Three-index conditions on a few orbitals: singlet m-benzyne (C₆H₄), (8e, 8o)

The model geometry, chosen for the singlet, is planar C2v, with these bond lengths in Å: C1–C2, C2–C3 1.35; C1–C6, C3–C4 1.36; C4–C5, C5–C6 1.39; C2–H1 1.07; C4–H2, C6–H4 1.08; C5–H3 1.08. Angles: C3–C4–C5 114°, C6–C5–C4 112°, H2–C4–C5 124°. H is the Coulomb Hamiltonian of 8 electrons in the 8 natural orbitals of a ¹A₁ CASSCF/cc-pVDZ solution, with 16 inner orbitals (10 a₁, 6 b₂) kept full. This finite model is defined by its integrals in double precision, and its lower bounds say nothing about the continuum.

Orbitals (C2v labels; main atomic weights):
1 (b₁): π(C–C); C4/C5/C6 2p 48%, C1/C3 2p 37%
2 (b₁): π(C–C); C2 2p 35%, C5 2p 30%, C4/C6 2p 19%
3 (a₂): π(C3–C4, C1–C6); C4/C6 2p 57%, C1/C3 2p 42%
4 (a₁): nonbonding; C1/C3 2p 84%, C1/C3 2s 10%
5 (b₂): nonbonding; C1/C3 2p 88%
6 (b₁): π*(C–C); C5 2p 38%, C2 2p 30%, C1/C3 2p 16%
7 (a₂): π*(C3–C4, C1–C6); C1/C3 2p 57%, C4/C6 2p 42%
8 (b₁): π*(C–C); C4/C6 2p 34%, C1/C3 2p 32%, C2 2p 19%

The determinant Φ with occupations |22220000⟩ lies at −229.3717 hartree. E is H's lowest singlet eigenvalue, in millihartree (mEh) from there, and −E will be called the correlation energy. On which orbitals must T1 and T2′ be imposed to mend the DQG lower bound?

Energy bounds are rounded outwards (lower ones down, upper ones up). The gaps and percentages that follow come from the printed numbers.

⟨H⟩ is linear in the one- and two-electron density matrices (the moments), so its minimum under conditions that every state obeys is a lower bound, here certified in interval arithmetic. The minimizing moments are called the optimum. With annihilators a, occupations n = a†a and their total N, ⟨B†B⟩ ≥ 0 for any linear combination B of monomials aa (D), a†a† (Q) or a†a (G). For aaa (T1) or a†aa (T2), the three-electron terms cancel in ⟨B†B + BB†⟩ ≥ 0. T2′ is ⟨B†B + CC†⟩ ≥ 0, where C is of type a†aa and B adds single annihilators to it. The moments are spin-invariant, and obey the sum rules ⟨X(N − 8)⟩ = ⟨XS_z⟩ = 0 for X = 1 or a†a.

Full CI (480 ¹A₁ functions) gives a state Ψ with the leading weights |22220000⟩ 0.846, |22202000⟩ 0.046, |20220200⟩ 0.018, |21120110⟩ 0.017, |22020020⟩ 0.016, |11220101⟩ 0.010 and occupations 1.964, 1.916, 1.916, 1.874, 0.125, 0.088, 0.083, 0.033. Ψ proves E ≤ −129.093 and is numerically exact, so a lower bound's gap to that is its own slack. DQG gives E ≥ −152.9 in 0.1 s, a gap of 23.807 mEh, or 18% of the correlation energy.

Restricted to k orbitals, T1 and T2′ are matrices with one row for each operator, or k(2k² − k + 1) spin-adapted rows. The DQG optimum, with (uncertified) occupations 1.950, 1.904, 1.902, 1.855, 0.145, 0.104, 0.092, 0.048, violates them by over 10⁻⁵ on 8 of the 28 pairs, 46 of the 56 triples and 70 of the 70 quadruples of orbitals. An eigenvalue is the least value of a condition's mean square over B with coefficients of norm 1. Each line below adds the conditions on one of the most violated sets to DQG, or on all sets of a size at once, as separate matrices.
orbitals | rows | lowest eigenvalue | E ≥ | DQG gap closed
{1,8} | 14 | −0.0063 | −152.8 | 0.4%
{3,5} | 14 | −0.0061 | −152.9 | 0%
{1,3,5} | 48 | −0.011 | −152.7 | 0.8%
{1,4,8} | 48 | −0.010 | −152.5 | 1.7%
{1,5,8} | 48 | −0.0093 | −152.6 | 1.3%
{1,2,6,8} | 116 | −0.016 | −150.8 | 8.8%
{1,3,7,8} | 116 | −0.013 | −151.9 | 4.2%
{1,2,3,5} | 116 | −0.013 | −152.6 | 1.3%
{1,3,4,5} | 116 | −0.012 | −152.4 | 2.1%
all pairs | 392 | – | −152.6 | 1.3%
all triples | 2688 | – | −150.9 | 8.4%
all quadruples | 8120 | – | −147.17 | 24%

Now grow the best of those quadruples, 1, 2 [π(C–C)] and 6, 8 [π*(C–C)], by adding each time the orbital that exposes the lowest eigenvalue. The DQG optimum violates T1 on the set. Take B₁ = a₈↑a₆↓a₆↑ and B₂ = a₈↑a₂↓a₂↑ (braces are anticommutators).
rounded mean of | Ψ | DQG
{B₁†, B₁} = n₆↑n₆↓n₈↑ + (1−n₆↑)(1−n₆↓)(1−n₈↑) = 1 − n₆↑ − n₆↓ − n₈↑ + n₆↑n₆↓ + n₆↑n₈↑ + n₆↓n₈↑ | 0.927 | 0.936
{B₂†, B₂} = n₂↑n₂↓n₈↑ + (1−n₂↑)(1−n₂↓)(1−n₈↑) | 0.029 | 0.018
{B₁†, B₂} = [n₈↑ + (1−n₈↑)]a†₆↑a†₆↓a₂↓a₂↑ = a†₆↑a†₆↓a₂↓a₂↑ | −0.137 | −0.143
In the last column the cross term's size exceeds the Cauchy–Schwarz limit √(0.936×0.018) = 0.130. For B = B₁ + 6B₂, ⟨B†B + BB†⟩ = 0.936 + 36×0.018 − 12×0.143 = −0.132, against 0.327 in Ψ.
The DQG optimum violates T2′ on the set. Take B₁ = a†₈↓a₁↓a₁↑, B₂ = a†₈↓a₂↓a₂↑ and B₃ = a†₈↓a₆↓a₆↑.
rounded mean of | Ψ | DQG
{B₁†, B₁} = n₁↑n₁↓(1−n₈↓) + (1−n₁↑)(1−n₁↓)n₈↓ = n₈↓ + n₁↑n₁↓ − n₁↑n₈↓ − n₁↓n₈↓ | 0.967 | 0.971
{B₂†, B₂} = n₂↑n₂↓(1−n₈↓) + (1−n₂↑)(1−n₂↓)n₈↓ | 0.933 | 0.947
{B₃†, B₃} = n₆↑n₆↓(1−n₈↓) + (1−n₆↑)(1−n₆↓)n₈↓ | 0.033 | 0.023
{B₁†, B₂} = [(1−n₈↓) + n₈↓]a†₁↑a†₁↓a₂↓a₂↑ = a†₁↑a†₁↓a₂↓a₂↑ | 0.008 | 0.012
{B₁†, B₃} = [(1−n₈↓) + n₈↓]a†₁↑a†₁↓a₆↓a₆↑ = a†₁↑a†₁↓a₆↓a₆↑ | −0.042 | −0.076
{B₂†, B₃} = [(1−n₈↓) + n₈↓]a†₂↑a†₂↓a₆↓a₆↑ = a†₂↑a†₂↓a₆↓a₆↑ | −0.137 | −0.143
For B = B₁ + 2B₂ + 11B₃, the last column gives ⟨B†B + BB†⟩ = 0.971 + 4×0.947 + 121×0.023 + 4×0.012 − 22×0.076 − 44×0.143 = −0.374, against 1.772 in Ψ. With 116 rows on {1,2,6,8} (0.2 s), E ≥ −150.8: 8.8% of the DQG gap is closed.

Adding orbital 3, 4, 5 or 7 would expose an eigenvalue of −0.028, −0.011, −0.012 or −0.022, so 3 [π(C3–C4, C1–C6)] is next. The previous optimum violates T1 on the enlarged set. Take B₁ = a₆↑a₃↑a₂↑, B₂ = a₈↑a₃↑a₁↑ and B₃ = a₈↑a₆↑a₃↑.
rounded mean of | Ψ | optimum
{B₁†, B₁} = n₂↑n₃↑n₆↑ + (1−n₂↑)(1−n₃↑)(1−n₆↑) = 1 − n₂↑ − n₃↑ − n₆↑ + n₂↑n₃↑ + n₂↑n₆↑ + n₃↑n₆↑ | 0.0060 | 0.0097
{B₂†, B₂} = n₁↑n₃↑n₈↑ + (1−n₁↑)(1−n₃↑)(1−n₈↑) | 0.0053 | 0.0064
{B₃†, B₃} = n₃↑n₆↑n₈↑ + (1−n₃↑)(1−n₆↑)(1−n₈↑) | 0.0201 | 0.0048
{B₁†, B₂} = [n₃↑ + (1−n₃↑)]a†₂↑a†₆↑a₈↑a₁↑ = a†₂↑a†₆↑a₈↑a₁↑ | 0.0045 | 0.0076
{B₁†, B₃} = [n₃↑n₆↑ − (1−n₃↑)(1−n₆↑)]a†₂↑a₈↑ = −(1 − n₃↑ − n₆↑)a†₂↑a₈↑ | 0.0009 | 0.0028
{B₂†, B₃} = −[n₃↑n₈↑ − (1−n₃↑)(1−n₈↑)]a†₁↑a₆↑ = (1 − n₃↑ − n₈↑)a†₁↑a₆↑ | −0.0009 | −0.0018
For B = B₁ − B₂ − B₃, the last column gives ⟨B†B + BB†⟩ = 0.0097 + 0.0064 + 0.0048 − 2×0.0076 − 2×0.0028 − 2×0.0018 = −0.0035, against 0.0188 in Ψ.
The previous optimum violates T2′ on the enlarged set. Take B₁ = a†₆↓a₃↑a₂↓, B₂ = a†₂↑a₆↑a₃↑ and B₃ = a†₃↓a₆↑a₂↓.
rounded mean of | Ψ | optimum
{B₁†, B₁} = n₂↓n₃↑(1−n₆↓) + (1−n₂↓)(1−n₃↑)n₆↓ = n₆↓ + n₂↓n₃↑ − n₂↓n₆↓ − n₃↑n₆↓ | 0.9103 | 0.9301
{B₂†, B₂} = (1−n₂↑)n₃↑n₆↑ + n₂↑(1−n₃↑)(1−n₆↑) | 0.0470 | 0.0247
{B₃†, B₃} = n₂↓(1−n₃↓)n₆↑ + (1−n₂↓)n₃↓(1−n₆↑) | 0.0093 | 0.0061
{B₁†, B₂} = −[n₃↑ + (1−n₃↑)]a†₂↑a†₂↓a₆↓a₆↑ = −a†₂↑a†₂↓a₆↓a₆↑ | 0.1367 | 0.1453
{B₁†, B₃} = −[n₂↓ + (1−n₂↓)]a†₃↑a†₃↓a₆↓a₆↑ = −a†₃↑a†₃↓a₆↓a₆↑ | 0.0312 | 0.0232
{B₂†, B₃} = [n₆↑ + (1−n₆↑)]a†₃↑a†₃↓a₂↓a₂↑ = a†₃↑a†₃↓a₂↓a₂↑ | 0.0086 | 0.0090
For B = B₁ − 6B₂ + 4B₃, the last column gives ⟨B†B + BB†⟩ = 0.9301 + 36×0.0247 + 16×0.0061 − 12×0.1453 + 8×0.0232 − 48×0.0090 = −0.0731, against 0.9475 in Ψ. With 230 rows on {1,2,3,6,8} (0.3 s), E ≥ −147.77: 22% of the DQG gap is closed.

Adding orbital 4, 5 or 7 would expose an eigenvalue of −0.011, −0.011 or −0.017, so 7 [π*(C3–C4, C1–C6)] is next. The previous optimum violates T1 on the enlarged set. Take B₁ = a₈↑a₂↑a₁↑ and B₂ = a₇↑a₃↑a₂↑.
rounded mean of | Ψ | optimum
{B₁†, B₁} = n₁↑n₂↑n₈↑ + (1−n₁↑)(1−n₂↑)(1−n₈↑) = 1 − n₁↑ − n₂↑ − n₈↑ + n₁↑n₂↑ + n₁↑n₈↑ + n₂↑n₈↑ | 0.0057 | 0.0037
{B₂†, B₂} = n₂↑n₃↑n₇↑ + (1−n₂↑)(1−n₃↑)(1−n₇↑) | 0.0066 | 0.0012
{B₁†, B₂} = −[n₂↑ + (1−n₂↑)]a†₁↑a†₈↑a₇↑a₃↑ = −a†₁↑a†₈↑a₇↑a₃↑ | −0.0049 | −0.0050
In the last column the cross term's size exceeds the Cauchy–Schwarz limit √(0.0037×0.0012) = 0.0021. For B = B₁ + B₂, ⟨B†B + BB†⟩ = 0.0037 + 0.0012 − 2×0.0050 = −0.0051, against 0.0025 in Ψ.
The previous optimum violates T2′ on the enlarged set. Take B₁ = a†₃↓a₃↑a₂↓ and B₂ = a†₆↓a₇↓a₃↑.
rounded mean of | Ψ | optimum
{B₁†, B₁} = n₂↓n₃↑(1−n₃↓) + (1−n₂↓)(1−n₃↑)n₃↓ = n₃↓ + n₂↓n₃↑ − n₂↓n₃↓ − n₃↑n₃↓ | 0.0215 | 0.0203
{B₂†, B₂} = n₃↑(1−n₆↓)n₇↓ + (1−n₃↑)n₆↓(1−n₇↓) | 0.0110 | 0.0014
{B₁†, B₂} = −[n₃↑ + (1−n₃↑)]a†₂↓a†₆↓a₇↓a₃↓ = −a†₂↓a†₆↓a₇↓a₃↓ | 0.0075 | 0.0092
In the last column the cross term's size exceeds the Cauchy–Schwarz limit √(0.0203×0.0014) = 0.0053. For B = B₁ − 2B₂, ⟨B†B + BB†⟩ = 0.0203 + 4×0.0014 − 4×0.0092 = −0.0109, against 0.0355 in Ψ. With 402 rows on {1,2,3,6,7,8} (0.7 s), E ≥ −140.15: 54% of the DQG gap is closed.

Adding orbital 4 or 5 would expose an eigenvalue of −0.013 or −0.013, so 5 [nonbonding] is next. With 644 rows on {1,2,3,5,6,7,8} (0.9 s), E ≥ −138.00: 63% of the DQG gap is closed.

Orbital 4 [nonbonding] comes last. With 968 rows on {1,2,3,4,5,6,7,8} (1.7 s), E ≥ −130.946: 92% of the DQG gap is closed, and 1.853 mEh (1.4% of the correlation energy) is left.

Leaving one orbital out loses part of the full gain, from DQG to T1 and T2′ on all orbitals:
orbital | occupation in Ψ | E ≥ | share of the full gain lost
1 [π(C–C)] | 1.964 | −144.10 | 60%
2 [π(C–C)] | 1.916 | −143.63 | 58%
3 [π(C3–C4, C1–C6)] | 1.916 | −142.92 | 55%
4 [nonbonding] | 1.874 | −138.00 | 32%
5 [nonbonding] | 0.125 | −137.81 | 31%
6 [π*(C–C)] | 0.088 | −143.09 | 55%
7 [π*(C3–C4, C1–C6)] | 0.083 | −143.40 | 57%
8 [π*(C–C)] | 0.033 | −143.23 | 56%

So 6 of the 8 orbitals, with 42% of the rows, bring 58% of what all 8 gain.